Bounds on the magnetization of the extended Hubbard model on a chain with four-rings, 10-rings and six sites per cell at n = 1

Spin-½ electrons move on an infinite one-dimensional lattice with sites A, B, C, D, E and F in each cell. Each cell's bonds, with the far end's cell offset in brackets, are of three types:
  α: A–D, A–F, B–D, B–F, D–E, E–F
  β: C–F(1), D–C(1)
  γ: F–D(1)
Coordination numbers are 2 for A, B, C and E, and 5 for D and F.

  H = Σ_bonds [−t T_ij + V q_i q_j] + Σ_sites (U/2) q_i²,

with T_ij = Σ_σ (c†_iσ c_jσ + h.c.) and q_i = n_i − 1. Here t = 1, V = 3 and U = 6. There is n = 1 electron per site. Let m be twice the total Sᶻ per site, and e(m) the lowest energy per site at that m. How large can m be in a ground state, with and without a field term −b m?

Bounds are rounded outwards (lower ones down, upper ones up), and the lines' intercepts down. Percentages come from the printed numbers, and the percentage of saturation is rounded up.

Lower bounds come from Anderson's argument. In a symmetry-averaged state equivalent terms have equal means, so one cell of H − 2bSᶻ has the same mean as any cluster operator h with the same total coefficient for each type of term. That mean is at least the lowest level of h over all particle numbers. The equivalent sites are A ~ B ~ E and D ~ F. The coefficients are optimized on the sites C0 A1 F1 D2, and then on C0 A1 B1 D1 E1 F1 D2, there with T_ij and S_i·S_j allowed on further pairs (S_i the spin at i), in 2 s a point. Sites are named by position, so B1 is site B of cell 1. Upper bounds are from matrix-product states of bond dimension up to 56. The gap between the two is given relative to the energy 1.730 that the lowest trial state gains over uncorrelated sites, filled at random so as to minimize just the on-site terms. These have energy 0.

At m = 1/6, with sites numbered from 1 as listed, the coefficients on four sites, at b = 0.22, round to
  h = −6 T_23 − 2 T_13 − T_34 + 9 q_2² + 3 q_1² + 5.52 q_3² + 0.48 q_4² + 18 q_2 q_3 + 6 q_1 q_3 + 3 q_3 q_4 − 1.32 Sᶻ_2 − 0.44 Sᶻ_1 − 0.89 Sᶻ_3 + 0.01 Sᶻ_4.
With 0, 1, 2, … electrons the lowest levels are about 45.00, 8.00, −14.449, −14.447, −14.450, −14.447, −14.449, 8.00, 45.00. The proved minimum gives e ≥ [−14.4502 + 0.22]/6 ≥ −2.372.

At m = 5/6, the coefficients on four sites, at b = 3.03, round to
  h = −6 T_23 − 2 T_13 − T_34 + 9 q_2² + 3 q_1² + 6.23 q_3² − 0.23 q_4² + 18 q_2 q_3 + 6 q_1 q_3 + 3 q_3 q_4 − 18.18 Sᶻ_2 − 6.06 Sᶻ_1 − 11.44 Sᶻ_3 − 0.68 Sᶻ_4.
The levels are about 45.00, 1.22, −14.84, −18.187, −18.186, −18.187, −14.84, 1.22, 45.00. The proved minimum gives e ≥ [−18.1874 + 3.03 × 5]/6 ≥ −0.507. A separate certificate, not shown, has less rounded coefficients, and its own minimum over all particle numbers gives −0.506.

The table's other lower bounds, including all those on 7 sites, come from separate certificates that are not shown. Unless stated otherwise, what follows uses the better lower bound in each row. Full polarization is m = 1. Each certificate holds at every m, as a line of slope b below e(m).
m | lower bound, 4 sites | lower bound, 7 sites | upper bound | gap | the better bound's line
0 | −2.397 | −1.742 | −1.730 | 0.69% | −1.742 + 0.001m
1/6 | −2.372 | −1.496 | −1.290 | 12% | −1.768 + 1.627m
1/3 | −1.996 | −1.218 | −0.913 | 18% | −1.782 + 1.691m
1/2 | −1.516 | −0.934 | −0.663 | 16% | −1.788 + 1.708m
2/3 | −1.011 | −0.649 | −0.518 | 7.6% | −1.795 + 1.718m
5/6 | −0.506 | −0.336 | −0.272 | 3.7% | −2.016 + 2.015m
The fully polarized state is a single product state, with e(1) = 0 exactly.

Without a field, no line may lie above a trial energy at the ground state's m. Here the state with m = 0 reaches −1.730, so m ≤ (−1.730 + 1.768)/1.627 ≤ 0.03. That is 3% of saturation at most. By convexity and spin reversal e(0) is the minimum, so full polarization costs at least 0.000 + 1.730 = 1.73 and at most 0.000 + 1.742 = 1.742 per site. To beat the state with m = 0, saturation needs b ≥ (0.000 + 1.730) ≥ 1.730.

In a field, m minimizes e − bm. A line a + sm and a trial value Φ of e − bm then require a + (s − b)m ≤ Φ.
  At b = 0.4 the state with m = 0 reaches −1.730, so m ≤ (−1.730 + 1.768)/(1.627 − 0.4) ≤ 0.04.
  At b = 0.8 the state with m = 0 reaches −1.730, so m ≤ (−1.730 + 1.768)/(1.627 − 0.8) ≤ 0.05.
  At b = 1.2 the state with m = 0 reaches −1.730, so m ≤ (−1.730 + 1.768)/(1.627 − 1.2) ≤ 0.09.
  At b = 1.6 the state with m = 0 reaches −1.730, so m ≤ (−1.730 + 1.788)/(1.708 − 1.6) ≤ 0.54.

Convexity also brackets the field that holds a given m between chords:
  m = 1/6: b ≥ (−1.496 + 1.730)/(1/6) ≥ 1.40 and b ≤ (0.000 + 1.496)/(5/6) ≤ 1.80
  m = 1/3: b ≥ (−1.218 + 1.730)/(1/3) ≥ 1.53 and b ≤ (0.000 + 1.218)/(2/3) ≤ 1.83
  m = 1/2: b ≥ (−0.934 + 1.730)/0.5 ≥ 1.59 and b ≤ (0.000 + 0.934)/0.5 ≤ 1.87
  m = 2/3: b ≥ (−0.649 + 1.730)/(2/3) ≥ 1.62 and b ≤ (0.000 + 0.649)/(1/3) ≤ 1.95
  m = 5/6: b ≥ (−0.336 + 1.730)/(5/6) ≥ 1.67 and b ≤ (0.000 + 0.336)/(1/6) ≤ 2.02